Frustrating spins 1/2 on a 9-site fragment of the face-centred cubic lattice

All 9 sites have spin s = 1/2. H = Σ J Sᵢ·Sⱼ over 13 bonds:
J = 1 on 1–3, 2–3, 3–8, 4–5, 4–7, 5–6, 5–8, 7–8, 7–9
J = x on 1–2, 3–5, 3–7, 5–7
As x rises from 0, bound the first point x* at which the ground state's total spin changes.

Bounds are rounded outwards (lower ones down, upper ones up), and the intercepts and slopes of the states' lines are rounded up. Percentages come from the printed bounds.

Write H = A + xB. For x ≤ 0, Lieb–Mattis applies to the sublattices {1,2,4,6,8,9} and {3,5,7}, of spins 6×1/2 = 3 and 3×1/2 = 3/2, so S = 3/2. Let E be the lowest energy with S = 3/2, and F that of the other 4 sectors. Certified diagonalization (<0.1 s) gives, at x = 0:
S | multiplets | energy ≥ | slope ⟨B⟩ ≤
1/2 | 42 | −3.437 | 0.497
3/2 | 48 | −3.617 | 0.685
5/2 | 27 | −2.162 | 0.879
7/2 | 8 | −0.329 | 0.989
9/2 | 1 | 2.249 | 1.001

Split B into solvable pieces, with S(…) summing spins:
  0.5 S(3,5,7)² ≥ 0.5×(1/2)×(3/2) = 0.375
  S₁·S₂ ≥ −(1/2)×(1/2 + 1) = −0.75
Subtract the squares' s(s+1) terms, 1.5×0.75 = 1.125. So B ≥ 0.375 − 0.75 − 1.125 = −1.5. By Weyl, F ≥ −3.437 − 1.5x while E's state at x = 0 gives E ≤ −3.616 + 0.685x, so x* ≥ 0.179/2.185 ≥ 0.0819.

E and F are concave, so they lie above their chords and below their states' lines ⟨A⟩ + x⟨B⟩. The spin holds while one of E's lines is under F's chords, and has changed once one of F's lines is under E's chords. A coarse scan first finds the spin changed at x = 1, so start there.
x = 1: E ≥ −3.267 with line −1.995 − 1.27x, and F ≥ −3.369 (S = 1/2) with line −2.568 − 0.799x.
  −3.616 + 0.685x minus F's chord is −0.179 at 0 and 0.438 at 1, so x* ≥ 1×0.179/0.617 ≥ 0.29.
  −2.568 − 0.799x minus E's chord is 1.049 at 0 and −0.1 at 1, so x* ≤ 1×1.049/1.149 ≤ 0.92.
x = 0.5: E ≥ −3.323 with line −3.559 + 0.474x, and F ≥ −3.247 (S = 1/2) with line −3.374 + 0.256x.
  [0, 0.5] is safe: at worst, at 0.5, −3.322 < −3.247.
  −3.559 + 0.474x minus F's chord is −0.075 at 0.5 and 0.284 at 1, so x* ≥ 0.5 + 0.5×0.075/0.359 ≥ 0.60.
  −2.568 − 0.799x minus E's chord is 0.3555 at 0.5 and −0.1 at 1, so x* ≤ 0.5 + 0.5×0.3555/0.4555 ≤ 0.90.
x = 0.7: E ≥ −3.239 with line −3.493 + 0.364x, and F ≥ −3.206 (S = 1/2) with line −3.315 + 0.156x.
  [0.5, 0.7] is safe: at worst, at 0.7, −3.238 < −3.206.
  −3.493 + 0.364x minus F's chord is −0.0322 at 0.7 and 0.24 at 1, so x* ≥ 0.7 + 0.3×0.0322/0.2722 ≥ 0.73.
  −2.568 − 0.799x minus E's chord is 0.1117 at 0.7 and −0.1 at 1, so x* ≤ 0.7 + 0.3×0.1117/0.2117 ≤ 0.86.
x = 0.8: E ≥ −3.206 with line −3.449 + 0.306x, and F ≥ −3.227 (S = 1/2) with line −2.735 − 0.614x.
  −3.493 + 0.364x minus F's chord is −0.0322 at 0.7 and 0.0252 at 0.8, so x* ≥ 0.7 + 0.1×0.0322/0.0574 ≥ 0.756.
  −2.735 − 0.614x minus E's chord is 0.0742 at 0.7 and −0.0202 at 0.8, so x* ≤ 0.7 + 0.1×0.0742/0.0944 ≤ 0.779.
x = 0.77: E ≥ −3.215 with line −3.4635 + 0.3229x, and F ≥ −3.2088 (S = 1/2) with line −2.7557 − 0.5882x.
  [0.7, 0.77] is safe: at worst, at 0.77, −3.214 < −3.209.
  −3.4635 + 0.3229x minus F's chord is −0.006067 at 0.77 and 0.02182 at 0.8, so x* ≥ 0.77 + 0.03×0.006067/0.027887 ≥ 0.7765.
  −2.7557 − 0.5882x minus E's chord is 0.006386 at 0.77 and −0.02026 at 0.8, so x* ≤ 0.77 + 0.03×0.006386/0.026646 ≤ 0.7772.

So 0.7765 ≤ x* ≤ 0.7772. The width is 0.090% of the lower end, and Weyl's bound reached 11% of that end. To first order in x, S = 1/2 would cross at (−3.437 + 3.617)/(0.685 − 0.497) ≈ 0.957. Classical spins start to cant near 0.333. Further diagonalization finds a ground state with S = 1/2 at x = 0.779 and 1; S = 3/2 at x = 1.5, 2, 3, 5 and 10.